From DQG towards DQG+T1+T2, one inequality at a time: H₂BNHCHO with C–N at 2 Å, (6e, 6o)

The model geometry is planar Cs, with these bond lengths in Å: C–O 1.20; C–N 1.40; B–N 1.42; C–H1 1.11; N–H2 1.01; B–H3 1.20; B–H4 1.20. Angles: B–N–C 126°, O–C–N 126°, H2–N–C 114°, H1–C–N 112°, H3–B–N 120°, H4–B–N 117°. Dihedrals: B–N–C–O 0°, H3–B–N–C 0°. From there C–N is set to 2 Å, the pieces moving rigidly. H is the Coulomb Hamiltonian of 6 electrons in the 6 natural orbitals of a ¹A′ CASSCF/6-31G solution, with 12 inner orbitals (12 a′) kept full. This finite model is defined by its integrals in double precision, and its lower bounds say nothing about the continuum.

Orbitals (Cs labels; main atomic weights):
1 (a″): π(B–N); N 2p 79%, B 2p 17%
2 (a″): π(C–O); O 2p 63%, C 2p 36%
3 (a′): σ(C–N); N 2p 49%, C 2p 26%
4 (a″): π*(C–O); C 2p 60%, O 2p 36%
5 (a′): σ*(C–N); C 2p 34%, N 2p 32%, C 2s 15%
6 (a″): π*(B–N); B 2p 55%, N 2p 15%, non-valence 29%

The determinant Φ with occupations |222000⟩ lies at −194.0165 hartree. E is H's lowest singlet eigenvalue, in millihartree (mEh) from there, and −E will be called the correlation energy. Starting from the DQG lower bound, how much does each short violated inequality of type T1 or T2 buy?

Energy bounds are rounded outwards (lower ones down, upper ones up). The gaps and percentages that follow come from the printed numbers.

⟨H⟩ is linear in the one- and two-electron density matrices (the moments), so its minimum under conditions that every state obeys is a lower bound, here certified in interval arithmetic. The minimizing moments are called the optimum. With annihilators a, occupations n = a†a and their total N, ⟨B†B⟩ ≥ 0 for any linear combination B of monomials aa (D), a†a† (Q) or a†a (G). For aaa (T1) or a†aa (T2), the three-electron terms cancel in ⟨B†B + BB†⟩ ≥ 0. The moments are spin-invariant, and obey the sum rules ⟨X(N − 6)⟩ = ⟨XS_z⟩ = 0 for X = 1 or a†a.

Full CI (95 ¹A′ functions) gives a state Ψ with the leading weights |222000⟩ 0.897, |202200⟩ 0.041, |220020⟩ 0.036, |022002⟩ 0.0082, |121011⟩ 0.0071, |121110⟩ 0.0031 and occupations 1.967, 1.910, 1.910, 0.094, 0.091, 0.029. Ψ proves E ≤ −108.853 and is numerically exact, so a lower bound's gap to that is its own slack. DQG gives E ≥ −114.64, a gap of 5.3% of the correlation energy, and DQG+T1+T2 gives E ≥ −109.151 (0.27%, in 0.4 s). Each step below finds a few monomials that expose a violation in the last optimum, imposes the condition on all their combinations (a small block of its matrix), and minimizes again. Progress is given as a share of the way from DQG to DQG+T1+T2. Moments are uncertified, and those of the DQG optimum include the occupations 1.961, 1.907, 1.901, 0.096, 0.100, 0.034.

Step 1. The optimum violates T2 on orbitals 2 [π(C–O)], 3 [σ(C–N)], 4 [π*(C–O)] and 5 [σ*(C–N)]. Take B₁ = a†₅↓a₄↓a₄↑ and B₂ = a†₃↑a₄↑a₂↑ (braces are anticommutators).
rounded mean of | Ψ | DQG
{B₁†, B₁} = n₄↑n₄↓(1−n₅↓) + (1−n₄↑)(1−n₄↓)n₅↓ = n₅↓ + n₄↑n₄↓ − n₄↑n₅↓ − n₄↓n₅↓ | 0.082 | 0.079
{B₂†, B₂} = n₂↑(1−n₃↑)n₄↑ + (1−n₂↑)n₃↑(1−n₄↑) | 0.002 | −0.001
{B₁†, B₂} = −[n₄↑ + (1−n₄↑)]a†₃↑a†₄↓a₅↓a₂↑ = −a†₃↑a†₄↓a₅↓a₂↑ | −0.008 | −0.015
The last column's −0.001 for B₂ is already impossible, and the cross term makes it worse. For B = B₁ + 4B₂, ⟨B†B + BB†⟩ = 0.079 − 16×0.001 − 8×0.015 = −0.057, against 0.050 in Ψ. Then E ≥ −114.33, up by 0.31, and 5.6% of the way.

Step 2. The optimum violates T2 on orbitals 1 [π(B–N)], 4 [π*(C–O)] and 6 [π*(B–N)]. For B = a†₄↓a₆↑a₁↑, {B†, B} = n₁↑(1−n₄↓)n₆↑ + (1−n₁↑)n₄↓(1−n₆↑) = n₄↓ − n₁↑n₄↓ + n₁↑n₆↑ − n₄↓n₆↑ has the mean 0.001 in Ψ, but −0.003 in that optimum. Then E ≥ −114.28, up by 0.05, and 6.6% of the way.

Step 3. The optimum violates T2 on orbitals 1 [π(B–N)], 3 [σ(C–N)], 4 [π*(C–O)] and 5 [σ*(C–N)]. Take B₁ = a†₃↓a₃↑a₁↑ and B₂ = a†₄↓a₅↑a₃↑.
rounded mean of | Ψ | after step 2
{B₁†, B₁} = n₁↑n₃↑(1−n₃↓) + (1−n₁↑)(1−n₃↑)n₃↓ = n₃↓ + n₁↑n₃↑ − n₁↑n₃↓ − n₃↑n₃↓ | 0.0034 | 0.0031
{B₂†, B₂} = n₃↑(1−n₄↓)n₅↑ + (1−n₃↑)n₄↓(1−n₅↑) | 0.0009 | 0.0010
{B₁†, B₂} = −[n₃↑ + (1−n₃↑)]a†₁↑a†₄↓a₅↑a₃↓ = −a†₁↑a†₄↓a₅↑a₃↓ | 0.0006 | 0.0049
In the last column the cross term's size exceeds the Cauchy–Schwarz limit √(0.0031×0.0010) = 0.0018. For B = B₁ − B₂, ⟨B†B + BB†⟩ = 0.0031 + 0.0010 − 2×0.0049 = −0.0057, against 0.0031 in Ψ. Then E ≥ −114.20, up by 0.08, and 8.0% of the way.

Step 4. The optimum violates T1 on orbitals 2 [π(C–O)], 3 [σ(C–N)], 4 [π*(C–O)] and 5 [σ*(C–N)]. Take B₁ = a₅↓a₅↑a₂↑ and B₂ = a₅↑a₄↓a₃↑.
rounded mean of | Ψ | after step 3
{B₁†, B₁} = n₂↑n₅↑n₅↓ + (1−n₂↑)(1−n₅↑)(1−n₅↓) = 1 − n₂↑ − n₅↑ − n₅↓ + n₂↑n₅↑ + n₂↑n₅↓ + n₅↑n₅↓ | 0.0797 | 0.0758
{B₂†, B₂} = n₃↑n₄↓n₅↑ + (1−n₃↑)(1−n₄↓)(1−n₅↑) | 0.0016 | −0.0003
{B₁†, B₂} = −[n₅↑ + (1−n₅↑)]a†₂↑a†₅↓a₄↓a₃↑ = −a†₂↑a†₅↓a₄↓a₃↑ | −0.0083 | −0.0127
The last column's −0.0003 for B₂ is already impossible, and the cross term makes it worse. For B = B₁ + 4B₂, ⟨B†B + BB†⟩ = 0.0758 − 16×0.0003 − 8×0.0127 = −0.0306, against 0.0389 in Ψ. Then E ≥ −114.05, up by 0.15, and 11% of the way.

Step 5. The optimum violates T2 on orbitals 1 [π(B–N)], 2 [π(C–O)] and 3 [σ(C–N)]. Take B₁ = a†₁↓a₃↑a₂↑ and B₂ = a†₂↓a₃↑a₂↑.
rounded mean of | Ψ | after step 4
{B₁†, B₁} = (1−n₁↓)n₂↑n₃↑ + n₁↓(1−n₂↑)(1−n₃↑) = n₁↓ − n₁↓n₂↑ − n₁↓n₃↑ + n₂↑n₃↑ | 0.0126 | 0.0092
{B₂†, B₂} = n₂↑(1−n₂↓)n₃↑ + (1−n₂↑)n₂↓(1−n₃↑) | 0.0004 | −0.0002
{B₁†, B₂} = −[n₂↑n₃↑ − (1−n₂↑)(1−n₃↑)]a†₂↓a₁↓ = (1 − n₂↑ − n₃↑)a†₂↓a₁↓ | −0.0014 | −0.0041
The last column's −0.0002 for B₂ is already impossible, and the cross term makes it worse. For B = B₁ + 2B₂, ⟨B†B + BB†⟩ = 0.0092 − 4×0.0002 − 4×0.0041 = −0.0080, against 0.0086 in Ψ. Then E ≥ −114.01, up by 0.04, and 11% of the way.

Step 6. The optimum violates T1 on orbitals 1 [π(B–N)], 2 [π(C–O)], 3 [σ(C–N)], 4 [π*(C–O)] and 5 [σ*(C–N)]. Take B₁ = a₅↑a₂↓a₁↑ and B₂ = a₄↑a₃↑a₂↓.
rounded mean of | Ψ | after step 5
{B₁†, B₁} = n₁↑n₂↓n₅↑ + (1−n₁↑)(1−n₂↓)(1−n₅↑) = 1 − n₁↑ − n₂↓ − n₅↑ + n₁↑n₂↓ + n₁↑n₅↑ + n₂↓n₅↑ | 0.0409 | 0.0448
{B₂†, B₂} = n₂↓n₃↑n₄↑ + (1−n₂↓)(1−n₃↑)(1−n₄↑) | 0.0022 | 0.0006
{B₁†, B₂} = −[n₂↓ + (1−n₂↓)]a†₁↑a†₅↑a₄↑a₃↑ = −a†₁↑a†₅↑a₄↑a₃↑ | −0.0074 | −0.0116
In the last column the cross term's size exceeds the Cauchy–Schwarz limit √(0.0448×0.0006) = 0.0052. For B = B₁ + 3B₂, ⟨B†B + BB†⟩ = 0.0448 + 9×0.0006 − 6×0.0116 = −0.0194, against 0.0163 in Ψ. Then E ≥ −113.87, up by 0.14, and 14% of the way.

Step 7. The optimum violates T2 on orbitals 1 [π(B–N)], 3 [σ(C–N)], 4 [π*(C–O)], 5 [σ*(C–N)] and 6 [π*(B–N)]. Take B₁ = a†₃↓a₆↑a₄↑ and B₂ = a†₅↓a₆↑a₁↑.
rounded mean of | Ψ | after step 6
{B₁†, B₁} = (1−n₃↓)n₄↑n₆↑ + n₃↓(1−n₄↑)(1−n₆↑) = n₃↓ − n₃↓n₄↑ − n₃↓n₆↑ + n₄↑n₆↑ | 0.9010 | 0.9037
{B₂†, B₂} = n₁↑(1−n₅↓)n₆↑ + (1−n₁↑)n₅↓(1−n₆↑) | 0.0022 | 0.0002
{B₁†, B₂} = −[n₆↑ + (1−n₆↑)]a†₄↑a†₅↓a₃↓a₁↑ = −a†₄↑a†₅↓a₃↓a₁↑ | −0.0305 | −0.0488
In the last column the cross term's size exceeds the Cauchy–Schwarz limit √(0.9037×0.0002) = 0.0134. For B = B₁ + 12B₂, ⟨B†B + BB†⟩ = 0.9037 + 144×0.0002 − 24×0.0488 = −0.2387, against 0.4858 in Ψ. Then E ≥ −113.73, up by 0.14, and 17% of the way.

Step 8. The optimum violates T1 on orbitals 1 [π(B–N)], 3 [σ(C–N)] and 5 [σ*(C–N)]. Take B₁ = a₅↓a₃↑a₁↑ and B₂ = a₅↑a₃↑a₁↓.
rounded mean of | Ψ | after step 7
{B₁†, B₁} = n₁↑n₃↑n₅↓ + (1−n₁↑)(1−n₃↑)(1−n₅↓) = 1 − n₁↑ − n₃↑ − n₅↓ + n₁↑n₃↑ + n₁↑n₅↓ + n₃↑n₅↓ | 0.0029 | 0.0006
{B₂†, B₂} = n₁↓n₃↑n₅↑ + (1−n₁↓)(1−n₃↑)(1−n₅↑) | 0.0016 | −0.0002
{B₁†, B₂} = [n₃↑ + (1−n₃↑)]a†₁↑a†₅↓a₅↑a₁↓ = a†₁↑a†₅↓a₅↑a₁↓ | 0.0016 | 0.0037
The last column's −0.0002 for B₂ is already impossible, and the cross term makes it worse. For B = B₁ − B₂, ⟨B†B + BB†⟩ = 0.0006 − 0.0002 − 2×0.0037 = −0.0070, against 0.0013 in Ψ. Then E ≥ −113.68, up by 0.05, and 17% of the way.

Some later steps, taken in the same way:
step | type | the block's lowest eigenvalue | E ≥ | of the way | gap over −E
10 | T1 | −0.0011 | −113.62 | 19% | 4.4%
15 | T1 | −0.0013 | −113.36 | 23% | 4.1%
20 | T1 | −0.0010 | −113.09 | 28% | 3.9%
30 | T2 | −0.00080 | −112.79 | 34% | 3.6%
40 | T2 | −0.00047 | −112.51 | 39% | 3.4%

At step 10, withdrawing the block of step 1, 2, 3, 4, 5, 6, 7 or 8 would cost 0.26, under 0.01, 0.08, 0.26, 0.17, 0.28, 0.14 or 0.04 mEh. After step 40, the whole matrices still have an eigenvalue of −0.0036 in T1 and −0.0048 in T2.